Two electrons in an elliptic quantum dot

Two electrons in a trap with frequencies 1 and 3 have the relative Hamiltonian H = p² + ¼[x² + 9y²] + λ/r on ℝ², in oscillator units, with λ = 6. E₁ ≤ E₂ ≤ … are its singlet levels that are odd in x and odd in y.

Bounds, including ρ, are rounded outwards (lower ones down, upper ones up). Gaps come from the printed numbers.

At λ = 0, the levels (i + ½) + 3(j + ½), with i odd and j odd, begin with 6 at (1, 1), 8 at (3, 1), 10 at (5, 1), 12 at (1, 3), 12 at (7, 1) and 14 at (3, 3). The tangent 6/r ≥ 9/2.57 − 3r²/2.57³ takes 0.7069 off each squared trap frequency, leaving modes 0.5414 and 2.8798. So E₁ ≥ 8.633 from 3.5019 + 1.5 × 0.5414 + 1.5 × 2.8798 and E₂ ≥ 9.716 from 3.5019 + 3.5 × 0.5414 + 1.5 × 2.8798.

Trial functions are rᵏ sin lθ exp(−0.425r²), with θ the angle from the x axis and |l| ≤ k ≤ D. H sends rᵏ to (l² − k²)rᵏ⁻² + λrᵏ⁻¹ + (1.7k + 1.7)rᵏ + (1.5275 − 2 cos²θ)rᵏ⁺², and between l = 2, 4 and 6, cos²θ has diagonal 1/2, 1/2, 1/2 and couplings 1/4 and 1/4.

Levels rise with λ, and if Eₙ₊₁ ≥ ρ, a state with mean η < ρ and variance σ² proves Eₙ ≥ η − σ²/(ρ − η). So start from E₆ ≥ 14, and raise λ while the Ritz value of E₅ (D = 28) stays under that.
λ | Ritz values just below η | η − σ²/(ρ − η) | from here on
4.1 | 8.16, 9.87, 11.66, 13.49 | 13.9542 − (6.5×10⁻⁶)/(14 − 13.9542) | E₅ ≥ 13.954
5.2 | 8.67, 10.34, 12.09 | 13.8887 − 0.00014/(13.954 − 13.8887) | E₄ ≥ 13.886

At λ = 6, take ρ = 13.886. On the lowest three Ritz vectors, each negative eigenvalue μ of H − ρ against (H − ρ)² gives one of Lehmann's lower bounds ρ + 1/μ, from E₃ down. E₁'s gap is relative to its Coulomb shift 3.02.
D | functions | E₃ | E₂ | E₁ | σ² for E₁ | gap | time
4 | 4 | [9.62, 17.16] | [5.48, 12.99] | ≤ 9.526 | 2.3 | – | 9 ms
6 | 9 | [10.66, 15.10] | [8.86, 11.55] | ≤ 9.165 | 1.0 | – | 10 ms
8 | 16 | [10.91, 13.55] | [9.00, 10.99] | [−2.73, 9.06] | 0.35 | 390% | 10 ms
12 | 36 | [11.50, 12.57] | [10.50, 10.70] | [9.0132, 9.0187] | 0.020 | 0.18% | 30 ms
16 | 64 | [12.27, 12.42] | [10.6699, 10.6755] | [9.01744, 9.01756] | 0.00054 | 0.0040% | 40 ms
24 | 144 | [12.39954, 12.39977] | [10.6746576, 10.6746609] | [9.017535407, 9.017535439] | 1.5×10⁻⁷ | 1.1×10⁻⁶% | 0.096 s
For E₁ alone, ρ = 9.716 would have served too. E₁'s trial state has weights 0.5459, 0.3380, 0.0943, 0.0184, 0.0029, 0.0004 in l = 2, 4, 6, 8, 10, 12, and under 0.0001 in each other l.